Closing an energy window from both sides: 6 electrons in 9 orbitals of MgCl⁺ at 2.07 Å

MgCl⁺, with its nuclei 2.07 Å apart along z. We keep 6 electrons in 9 localized RHF/cc-pVDZ orbitals, and freeze the other 22. Filled in the mean field: 1 = σ(Mg–Cl), 2 = px(Cl), 3 = py(Cl). Empty: 4 = sp(Mg), 5 = px(Mg), 6 = σ*(Mg–Cl), 7 = outer dxy(Cl), 8 = outer hybrid(Cl), 9 = outer hybrid′(Cl). Outer orbitals lie beyond the valence shells.

H = Σ h_pq E_pq + ½ Σ (pq|rs)(E_pq E_rs − δ_qr E_ps), where E_pq = a_p†a_q + b_p†b_q, and a and b annihilate up and down electrons. Our bounds are for this finite model, defined by these rounded integrals, with h_pq = h_qp, (pq|rs) = (qp|rs) = (rs|pq) and all others zero. Repulsion integrals under 12 were replaced by their mean field. All energies are in millihartree.
h11 = −3362, h22 = −2870, h33 = −2870, h44 = −1295, h55 = −1454, h66 = −1896, h77 = −2017, h88 = −1909, h99 = −1917, h14 = 127, h16 = 416, h25 = 244, h29 = 416, h38 = 420, h46 = −94, h59 = −114
(11|11) = 613, (11|22) = 471, (11|33) = 471, (11|44) = 198, (11|55) = 245, (11|66) = 363, (11|77) = 486, (11|88) = 478, (11|99) = 480, (22|22) = 501, (22|33) = 447, (22|44) = 168, (22|55) = 219, (22|66) = 310, (22|77) = 513, (22|88) = 429, (22|99) = 473, (33|33) = 501, (33|44) = 168, (33|55) = 210, (33|66) = 310, (33|77) = 513, (33|88) = 471, (33|99) = 430, (44|44) = 318, (44|55) = 238, (44|66) = 201, (44|77) = 165, (44|88) = 163, (44|99) = 163, (55|55) = 253, (55|66) = 232, (55|77) = 213, (55|88) = 203, (55|99) = 209, (66|66) = 283, (66|77) = 313, (66|88) = 307, (66|99) = 308, (77|77) = 586, (77|88) = 477, (77|99) = 479, (88|88) = 475, (88|99) = 431, (99|99) = 479
(12|12) = 68, (13|13) = 68, (16|16) = 58, (17|17) = 29, (18|18) = 58, (19|19) = 59, (23|23) = 27, (25|25) = 20, (26|26) = 14, (27|27) = 84, (29|29) = 81, (36|36) = 14, (37|37) = 84, (38|38) = 81, (45|45) = 30, (56|56) = 33, (68|68) = 30, (69|69) = 30, (78|78) = 24, (79|79) = 24, (89|89) = 23
(11|14) = −34, (11|16) = −98, (11|25) = −40, (11|29) = −131, (11|38) = −131, (11|59) = 39, (22|14) = −23, (22|16) = −79, (22|25) = −62, (22|29) = −77, (22|38) = −68, (22|59) = 30, (33|14) = −23, (33|16) = −79, (33|25) = −52, (33|29) = −67, (33|38) = −78, (33|59) = 26, (44|14) = 14, (44|16) = 14, (44|29) = −15, (44|38) = −14, (55|29) = −20, (55|38) = −20, (55|46) = 15, (66|14) = −12, (66|16) = −23, (66|29) = −47, (66|38) = −47, (66|59) = 17, (77|14) = −24, (77|16) = −90, (77|25) = −69, (77|29) = −76, (77|38) = −78, (77|59) = 29, (88|14) = −24, (88|16) = −90, (88|25) = −48, (88|29) = −70, (88|38) = −82, (88|59) = 25, (99|14) = −24, (99|16) = −91, (99|25) = −56, (99|29) = −82, (99|38) = −72, (99|59) = 30
(12|19) = −56, (12|37) = 57, (12|56) = 24, (12|69) = 40, (12|78) = −25, (13|18) = −55, (13|27) = 57, (13|57) = −12, (13|68) = 40, (13|79) = −24, (16|25) = 25, (16|29) = 41, (16|38) = 41, (17|23) = 25, (17|89) = 21, (18|27) = −42, (18|36) = 17, (18|68) = −35, (18|79) = 26, (19|26) = 17, (19|37) = −42, (19|56) = −12, (19|69) = −35, (19|78) = 26, (23|89) = 21, (25|29) = 12, (27|57) = −20, (27|68) = 36, (27|79) = −19, (29|38) = 58, (29|59) = −20, (37|56) = 16, (37|69) = 36, (37|78) = −20, (38|59) = −15, (45|56) = 19, (56|69) = 14, (68|79) = −12, (69|78) = −12

We want a narrow window on the energy E of the lowest singlet. Is the lower bound or the trial state more at fault? The variational 2-RDM (two-electron reduced density matrix) lower bound, or bootstrap, is a semidefinite program. Its unknowns are the one- and two-body moments (expectation values), and it minimizes ⟨H⟩ under conditions that the true state meets. The moments that it finds, the minimizer, need not be those of any state. They can be taken real, and averaged over spin rotations and the changes of orbitals' signs that leave H unchanged. We start with the sum rules ⟨N⟩ = 6, ⟨E_pq N⟩ = 6⟨E_pq⟩ and ⟨S²⟩ = 0, and with ⟨O†O⟩ ≥ 0 for every O that removes two electrons (the P condition), adds two (Q) or moves one (G). At each step we try further conditions, going on to larger ones, up to a limit, if none gains much. We shortlist them by their results, and from that list keep the cheapest that gains at least half as much as the best. We then try some larger trial states, and take the smallest that would gain more than that condition did. As if full CI were out of reach, we allow at most 2142 coefficients.

For orbital 1, say, α1 = a1†a1, β1 = b1†b1, α1′ = 1 − α1, n1 = E11, m1 = 2 − n1, S1 is its spin, and z1, s1 and d1 project on zero, single and double occupation. A configuration lists the number of electrons in each orbital. The upper bound comes from a cheap configuration-interaction (CI) trial state, here CI in the configurations 222000000, 211000011, 202000002, 220000020, 220000200, 202000200 and 112001001, at −11380.621. Its main configurations, with their weights rounded down, are 222000000 98.9%, 211000011 0.26%, 112001001 0.15%, 202000200 0.15%, 220000200 0.15%, 220000020 0.14%. We start from the minimizer's likeliest configuration, and add others, now and later, in order of their gains in perturbation theory. Numbers are computed in floating point unless they are called proved. Proved bounds are rounded outwards. Unproved energies and gains can be off by 1 in their last digit, as we round them so that they add up. Working uses the printed numbers, an expectation value given without working uses the unrounded moments, and a 0 may be a small number rounded.

Step 1. P, Q and G give −11408.432, which leaves a gap of 27.811. We show a few of the moments, rounded, in units of 10⁻⁴. We mostly pick ones that differ a lot from the trial state's, or that a test below depends on.
moment | meaning | trial state | minimizer
d7 | outer dxy(Cl) doubly occupied | 30 | 54
m1 | holes in σ(Mg–Cl) | 15 | 167
n6 | electrons in σ*(Mg–Cl) | 15 | 150
S1·S7 | spin correlation of σ(Mg–Cl) and outer dxy(Cl) | 0 | 5
S6·S7 | spin correlation of σ*(Mg–Cl) and outer dxy(Cl) | 0 | −9
E81E72 | electrons from σ(Mg–Cl) to outer hybrid(Cl) and from px(Cl) to outer dxy(Cl) | 0 | 1002
E91E73 | electrons from σ(Mg–Cl) to outer hybrid′(Cl) and from py(Cl) to outer dxy(Cl) | 0 | 972
Against the trial state, the minimizer changes the terms of H that move no electrons by +28.47. Among the others, it saves most on moving two electrons from σ(Mg–Cl) and px(Cl) to outer dxy(Cl) and outer hybrid(Cl) (−8.42), then two electrons from σ(Mg–Cl) and py(Cl) to outer dxy(Cl) and outer hybrid′(Cl) (−8.17), then two electrons from σ(Mg–Cl) and py(Cl) to σ*(Mg–Cl) and outer hybrid(Cl) (−7.59).
With K = n4 + n5 + n6 + n7 + n8 + n9 electrons excited, ⟨K(K − 1)⟩/⟨K⟩ would be 1 for double excitations alone. It is 1.00 in the trial state and 2.63 in the minimizer, whose excitations come in larger bunches.

Erdahl's T1 condition is ⟨O†O + OO†⟩ ≥ 0 for any sum O of products of three annihilators. The three-body terms cancel. T2 is like T1, but for products of a creator followed by two annihilators. The negative eigenvalues of the whole T1 matrix, over spin orbitals, add up to −1456 in those units, with most weight on products of the orbitals 237 (8%), 129 (7%), 127 (4%) and 168 (4%). Those of T2 add up to −11742, led by 3†16 (1%), 8†27 (1%), 9†37 (1%) and 9†18 (1%).

To find the numbered tests, we scan thousands of simple inequalities at the minimizer, and pick a few that it breaks, favouring short ones with a large estimated gain.

(1) The spin of outer dxy(Cl) can't pair fully with px(Cl), py(Cl) and σ*(Mg–Cl) at once. They have spin j ≤ 3/2, and its product with a spin ½ is at least −(j + 1)/2. So S7·(S2 + S3 + S6) ≥ −(5/4) s7.
⟨(5/4) s7 + S2·S7 + S3·S7 + S6·S7⟩ = (5/4)(4) + (−7) + (−5) + (−9) = −16, which is impossible. The trial state gives 0.

(2) W = S3·S7 − S1·S7 vanishes unless outer dxy(Cl) has an unpaired electron. If only orbital 3 has one too, W ≥ −¾, and if only 1 has, W ≥ −¼. If both have, W is 0 in the quartet and ±½√3 in the doublets. So, rounding down, W ≥ −⅞ s7.
⟨⅞ s7 + S3·S7 − S1·S7⟩ = ⅞(4) + (−5) − 5 = −6.5, which is impossible. The trial state gives 0.

T2′ extends T2 by letting each of its two squares add its own single annihilators, on any of the same orbitals, to O. Braces limit O to some orbitals. Three sets in braces give the orbitals for each of O's three factors. Doublet or quartet limits O to that spin. We can ask that a few orbitals have a positive reduced density matrix, with only the electron numbers and spins that the other orbitals can complete. Its higher moments are new unknowns, shared with any other condition on those orbitals.
A condition's cost is its number of Lagrange multipliers: one for an equation or inequality, and r(r + 1)/2 for each spin block with r rows, which makes 10044 for P, Q and G. Its least eigenvalue is that of its matrix at the current minimizer, in the moments' units, with a row for each distinct product of operators. Its gain is the rise in the bound when we add it and solve again. A density matrix has a row for each allowed state. Higher moments are chosen to make the least eigenvalue as large as possible, even where kept conditions share them.
To search for good orbitals for a type of condition, we estimate the gains of many choices, solve with up to three of the most promising, and list the best. Other candidates may just take the orbitals of a numbered test. In all we solve with 11 conditions, and list 7.
condition | cost | least eigenvalue | gain
(1) alone | 1 | – | 0.232
density matrix of {1,3,7} | 105 | −0.53 | 0.086
quartet T2 on {1,3,7,9} | 300 | −22 | 1.030
quartet T1 on {1,2,3,6,7,8,9} | 630 | −12 | 0.449
T2′ on {7,8}†{7,9}{1,2,3} | 744 | −19 | 0.631
T1 on {2,7}{1,8,9}{2,3,6,7} | 786 | −30 | 1.199
density matrix of {2,3,6,7} | 902 | −1.0 | 2.815
We keep the density matrix of {2,3,6,7}, and the gap falls to 24.996.

We can also lower the upper bound. The trial state has 9 coefficients, one for each spin-adapted configuration, and we try some with more.
trial state | coefficients | fall in energy
the same CI with 121000101, 112000110, 121001010 and 022002000 added | 16 | 10.125
CISDT (up to three electrons moved from 222000000) | 770 | 15.860
CI with at most two singly occupied orbitals | 840 | −2.821
multireference CISD (up to two electrons moved from 222000000, 211000011 or 112001001) | 886 | 16.012
We move to the same CI with 121000101, 112000110, 121001010 and 022002000 added, at −11390.746, and the gap falls to 14.871.

Step 2.
moment | meaning | trial state | minimizer
n5 | electrons in px(Mg) | 0 | 71
z1 | σ(Mg–Cl) empty | 14 | 60
m3n8 | holes in py(Cl) times electrons in outer hybrid(Cl) | 99 | 196
S2·S5 | spin correlation of px(Cl) and px(Mg) | 0 | −40
E61E52 | electrons from σ(Mg–Cl) to σ*(Mg–Cl) and from px(Cl) to px(Mg) | 0 | −1291
⟨K(K − 1)⟩/⟨K⟩ is 2.36, against 1.00 in the trial state.

The negative eigenvalues of T1 add up to −1055, led by 129 (8%), 168 (7%), 235 (5%) and 138 (5%). Those of T2 add up to −8155, led by 8†29 (2%), 9†38 (2%), 2†18 (2%) and 9†18 (2%).

(3) X = α3′ + α9 − α8 takes integer values, so X(X − 1) ≥ 0.
⟨½X(X − 1)⟩ = ⟨α8 − α3′α8 + α3′α9 − α8α9⟩ = 56 − 56 + 18 − 31 = −13, which is impossible. The trial state gives 9.8.

(4) This tests the amplitude for moving two electrons from px(Cl) and σ*(Mg–Cl) to σ(Mg–Cl) and outer hybrid′(Cl) with the T2 operators u = b1†a1a6, v = b9†a6a9 and w = b2†a1a9, writing (u,v) for ⟨u†v + vu†⟩.
(u,u) = ⟨α1β1′α6 + α1′β1α6′⟩ = ⟨α1′ − α1′β1′ − α1′α6 + β1′α6⟩ = 79 − 60 − 60 + 38 = −3, which is already impossible
(v,v) = ⟨α6α9β9′ + α6′α9′β9⟩ = ⟨β9 + α6α9 − α6β9 − α9β9⟩ = 56 + 10 − 13 − 43 = 10
(w,w) = ⟨α1β2′α9 + α1′β2α9′⟩ = ⟨α1′ − α1′β2′ − α1′α9 + β2′α9⟩ = 79 − 39 − 35 + 48 = 53
(u,v) = ⟨a1†b9†b1a9⟩ = 6
(u,w) = ⟨−a9†b1†b2a6⟩ = 9
(v,w) = ⟨−a1†b9†b2a6⟩ = −21
For O = 2u − 2v − w, (O,O) = 4(−3) + 4(10) + 53 − 8(6) − 4(9) + 4(−21) = −87, which is impossible. The trial state gives 65.

We solve with 23 conditions, and list 9. From a long list like this one we also drop some at random, but never the best of all.
condition | cost | least eigenvalue | gain
(4) with any coefficients | 6 | −11 | 0.309
density matrix of {3,8,9} | 105 | −1.4 | 0.216
(3) for every choice of orbitals | 252 | – | 0.133
T1 on {2,7}{1,8,9}{2,3,6,7} | 786 | −13 | 0.452
density matrices of {1,2,6,9} and {1,3,6,8} | 1804 | −1.0 | 2.770
quartet T1 | 3570 | −14 | 0.659
T1 on {1,2,3,6,7,8,9} | 6958 | −25 | 1.893
quartet T2 on {1,3,6,7,8,9}†{1,3,6,7,8,9}{2,3,6,7,8,9} | 8001 | −23 | 2.935
T1 on {1,2,3,7}{1,2,3,8,9}{2,3,5,6,8,9} | 8926 | −24 | 1.745
We keep the density matrices of {1,2,6,9} and {1,3,6,8}, and the gap falls to 12.101.

trial state | coefficients | fall in energy
the same CI with 112011000 and 022000002 added | 19 | 3.009
CISD (up to two electrons moved from 222000000) | 190 | 5.402
multireference CISD (up to two electrons moved from 222000000 or 211000011) | 636 | 5.650
CISDTQ (up to four electrons moved from 222000000) | 1715 | 6.096
We move to the same CI with 112011000 and 022000002 added, at −11393.755, and the gap falls to 9.092.

Step 3.
moment | meaning | trial state | minimizer
m2 | holes in px(Cl) | 124 | 188
m1m3 | holes in σ(Mg–Cl) times holes in py(Cl) | 25 | 126
m3n6 | holes in py(Cl) times electrons in σ*(Mg–Cl) | 14 | 116
E81E72 | electrons from σ(Mg–Cl) to outer hybrid(Cl) and from px(Cl) to outer dxy(Cl) | 662 | 1011
E91E73 | electrons from σ(Mg–Cl) to outer hybrid′(Cl) and from py(Cl) to outer dxy(Cl) | 652 | 1010
Against the trial state, the minimizer changes the terms of H that move no electrons by +11.34. Among the others, it saves most on moving two electrons from σ(Mg–Cl) and py(Cl) to outer dxy(Cl) and outer hybrid′(Cl) (−3.01), then two electrons from σ(Mg–Cl) and px(Cl) to outer dxy(Cl) and outer hybrid(Cl) (−2.93), then a pair from σ(Mg–Cl) to outer hybrid(Cl) (−2.82).
⟨K(K − 1)⟩/⟨K⟩ is 1.96, against 1.00 in the trial state.

The negative eigenvalues of T1 add up to −454, led by 127 (7%), 167 (6%), 129 (6%) and 227 (5%). Those of T2 add up to −3874, led by 7†15 (1%), 1†23 (1%), 7†25 (1%) and 9†37 (1%).

We solve with 10 conditions, and list 8.
condition | cost | least eigenvalue | gain
density matrix of {1,2,7,8} | 902 | −0.37 | 0.572
T2′ on {1,2,3,6,7,8,9}†{1,2,3}{1,2,3} | 3234 | −13 | 2.692
quartet T1 | 3570 | −5.7 | 0.219
quartet T2 on {1,3,6,7,8,9}†{1,3,6,7,8,9}{2,3,6,7,8,9} | 8001 | −9.0 | 0.925
T1 on {1,2,3,6,7}{1,2,3,5,7,9}{1,2,3,6,7,8} | 10320 | −13 | 0.912
T2′ on {1,2,3,7,9} | 10455 | −25 | 0.789
quartet T2 on {1,2,3,6,7,8,9} | 10878 | −13 | 1.357
T1 on {1,2,3,4,6,7,8,9} | 15792 | −20 | 0.679
We keep T2′ on {1,2,3,6,7,8,9}†{1,2,3}{1,2,3}, and the gap falls to 6.400.

trial state | coefficients | fall in energy
CI with no singly occupied orbital (DOCI) | 84 | −16.204
CISD (up to two electrons moved from 222000000) | 190 | 2.393
multireference CISD (up to two electrons moved from 222000000 or 211000011) | 636 | 2.641
multireference CISD (up to two electrons moved from 222000000, 211000011 or 112011000) | 975 | 2.888
We move to multireference CISD (up to two electrons moved from 222000000, 211000011 or 112011000), at −11396.643, and the gap falls to 3.512.

Step 4.
moment | meaning | trial state | minimizer
m1m3 | holes in σ(Mg–Cl) times holes in py(Cl) | 27 | 126
m2m3 | holes in px(Cl) times holes in py(Cl) | 28 | 109
m3n6 | holes in py(Cl) times electrons in σ*(Mg–Cl) | 27 | 117
E81E72 | electrons from σ(Mg–Cl) to outer hybrid(Cl) and from px(Cl) to outer dxy(Cl) | 654 | 795
E91E73 | electrons from σ(Mg–Cl) to outer hybrid′(Cl) and from py(Cl) to outer dxy(Cl) | 652 | 776
⟨K(K − 1)⟩/⟨K⟩ is 1.96, against 1.01 in the trial state.

The negative eigenvalues of T1 add up to −307, led by 129 (7%), 378 (6%), 237 (5%) and 127 (5%). Those of T2 add up to −3114, led by 7†15 (2%), 7†16 (1%), 3†19 (1%) and 1†23 (1%).

condition | cost | least eigenvalue | gain
density matrices of {1,2,3}, {1,2,4}, {2,5,7} and {2,5,9} | 420 | −0.26 | 0.068
quartet T1 | 3570 | −4.9 | 0.111
quartet T2 on {1,2,3,6,7,8,9} | 10878 | −10 | 0.449
T2′ on {1,2,3,7,8,9} | 30201 | −23 | 0.762
T2′ on {1,2,3,5,6,8}†{1,3,6,9}{1,2,3,5,6,8} | 36762 | −23 | 0.484
We keep quartet T2 on {1,2,3,6,7,8,9}, and the gap falls to 3.063.

trial state | coefficients | fall in energy
the same CI with 021002010, 020002020 and 002002002 added | 978 | 0.065
the same CI with 021002010, 020002020, 002002002, 101001210, 002002200, 020002200, 110001201 and 020000202 added | 985 | 0.114
CISDTQ (up to four electrons moved from 222000000) | 1715 | 0.199
The condition gained more, so the trial state stays.

Step 5.
moment | meaning | trial state | minimizer
m3 | holes in py(Cl) | 116 | 168
m2n5 | holes in px(Cl) times electrons in px(Mg) | 48 | 87
m3n5 | holes in py(Cl) times electrons in px(Mg) | 1 | 82
n5n7 | electrons in px(Mg) times electrons in outer dxy(Cl) | 0 | 61
E81E72 | electrons from σ(Mg–Cl) to outer hybrid(Cl) and from px(Cl) to outer dxy(Cl) | 654 | 774
Against the trial state, the minimizer changes the terms of H that move no electrons by +5.32. Among the others, it saves most on moving two electrons from σ(Mg–Cl) and px(Cl) to outer dxy(Cl) and outer hybrid(Cl) (−1.01), then two electrons from σ(Mg–Cl) and py(Cl) to outer dxy(Cl) and outer hybrid′(Cl) (−0.97), then two electrons from σ(Mg–Cl) and px(Cl) to px(Mg) and σ*(Mg–Cl) (−0.79).
⟨K(K − 1)⟩/⟨K⟩ is 1.84, against 1.01 in the trial state.

The negative eigenvalues of T1 add up to −216, led by 129 (9%), 125 (9%), 235 (8%) and 227 (6%). Those of T2 add up to −2070, led by 7†35 (3%), 7†25 (3%), 7†15 (2%) and 8†35 (2%).

(5) This tests the amplitude for moving a pair from px(Cl) to outer dxy(Cl) with the T2 operators u = b7†a2a5, v = b5†a2a7 and w = b2†a5a7.
(u,u) = ⟨α2α5β7′ + α2′α5′β7⟩ = ⟨α5 − α2′α5 + α2′β7 − α5β7⟩ = 31 − 31 + 28 − 17 = 11
(v,v) = ⟨α2β5′α7 + α2′β5α7′⟩ = ⟨α7 + α2′β5 − α2′α7 − β5α7⟩ = 47 + 13 − 31 − 17 = 12
(w,w) = ⟨β2′α5α7 + β2α5′α7′⟩ = ⟨1 − β2′ − α5 − α7 + β2′α5 + β2′α7 + α5α7⟩ = 10000 − 92 − 31 − 47 + 13 + 28 + 14 = 9885
(u,v) = ⟨−a7†b7†b5a5⟩ = −7
(u,w) = ⟨a7†b7†b2a2⟩ = −381
(v,w) = ⟨−a5†b5†b2a2⟩ = 257
For O = 20u − 6v + w, (O,O) = 400(11) + 36(12) + 9885 − 240(−7) + 40(−381) − 12(257) = −1927, which is impossible. The trial state gives 848.

condition | cost | least eigenvalue | gain
(5) with any coefficients | 6 | −4.5 | 0.015
quartet T1 | 3570 | −4.7 | 0.070
quartet T2 on {1,2,3,5,6,7,8,9} | 25200 | −12 | 0.659
T2′ on {1,2,3,7,8,9} | 30201 | −16 | 0.610
all of T1 | 32490 | −14 | 0.411
T2′ on {2,3,5,6,7,8}†{1,2,3,5,7}{1,2,3,5,6,7,8} | 47730 | −23 | 0.512
We keep quartet T2 on {1,2,3,5,6,7,8,9}, and the gap falls to 2.404.

trial state | coefficients | fall in energy
the same CI with 021002010, 020002020 and 002002002 added | 978 | 0.065
the same CI with 021002010, 020002020, 002002002, 101001210, 002002200, 020002200, 110001201 and 020000202 added | 985 | 0.114
CISDTQ (up to four electrons moved from 222000000) | 1715 | 0.199
The condition gained more, so the trial state stays.

Step 6.
moment | meaning | trial state | minimizer
m2 | holes in px(Cl) | 151 | 195
m3 | holes in py(Cl) | 116 | 163
m2m3 | holes in px(Cl) times holes in py(Cl) | 28 | 97
E81E72 | electrons from σ(Mg–Cl) to outer hybrid(Cl) and from px(Cl) to outer dxy(Cl) | 654 | 742
E91E73 | electrons from σ(Mg–Cl) to outer hybrid′(Cl) and from py(Cl) to outer dxy(Cl) | 652 | 735
⟨K(K − 1)⟩/⟨K⟩ is 1.67, against 1.01 in the trial state.

The negative eigenvalues of T1 add up to −65, led by 129 (8%), 125 (6%), 237 (6%) and 128 (5%). Those of T2 add up to −763, led by 7†37 (2%), 1†23 (2%), 7†27 (2%) and 2†18 (1%).

condition | cost | least eigenvalue | gain
density matrices of {1,2,3}, {1,2,4}, {1,2,5} and {1,2,7} | 420 | 0 | 0.005
T2′ on {1,2,3,6,7,8,9}†{1,2,3,7}{1,2,3,8} | 17885 | −11 | 0.608
T2′ on {1,2,3,7,8,9} | 30201 | −13 | 0.481
quartet T2 | 52650 | −3.0 | 0.164
We keep T2′ on {1,2,3,6,7,8,9}†{1,2,3,7}{1,2,3,8}, and the gap falls to 1.796.

trial state | coefficients | fall in energy
the same CI with 021002010, 020002020 and 002002002 added | 978 | 0.065
the same CI with 021002010, 020002020, 002002002, 101001210, 002002200, 020002200, 110001201 and 020000202 added | 985 | 0.114
CISDTQ (up to four electrons moved from 222000000) | 1715 | 0.199
The condition gained more, so the trial state stays.

We stop here, at our limit of six steps.

These six additions cost 59903. Leaving out each addition in turn would lose 0.000, 0.024, 0.000, 0.000, 0.505 and 0.608. So quartet T2 on {1,2,3,6,7,8,9}, for one, could now be dropped. For comparison, with the last trial state, P, Q and G would leave 6.204 with all of T1 at a cost of 32490, or 0.314 with all of T2′ at a cost of 332028.

For the conditions that we kept, the Lagrange multipliers write H as a constant plus terms with nonnegative expectation values (a sum-of-squares certificate, too long to print). Rounding them and the trial state, checking in exact arithmetic and rounding the result outwards proves −11398.440 ≤ E ≤ −11396.643.
Evaluating the certificate in the trial state shows where the remaining gap is, rounded so as to add up: 0.113 in P, 0.065 in Q, 0.423 in G, 0.166 in the density matrices of {1,2,6,9} and {1,3,6,8}, 0.630 in quartet T2 on {1,2,3,5,6,7,8,9} and 0.399 in T2′ on {1,2,3,6,7,8,9}†{1,2,3,7}{1,2,3,8}. The other conditions have under 0.001 each. Full CI, which is affordable here, gives −11396.847, so 0.204 of the gap is the trial state's own error.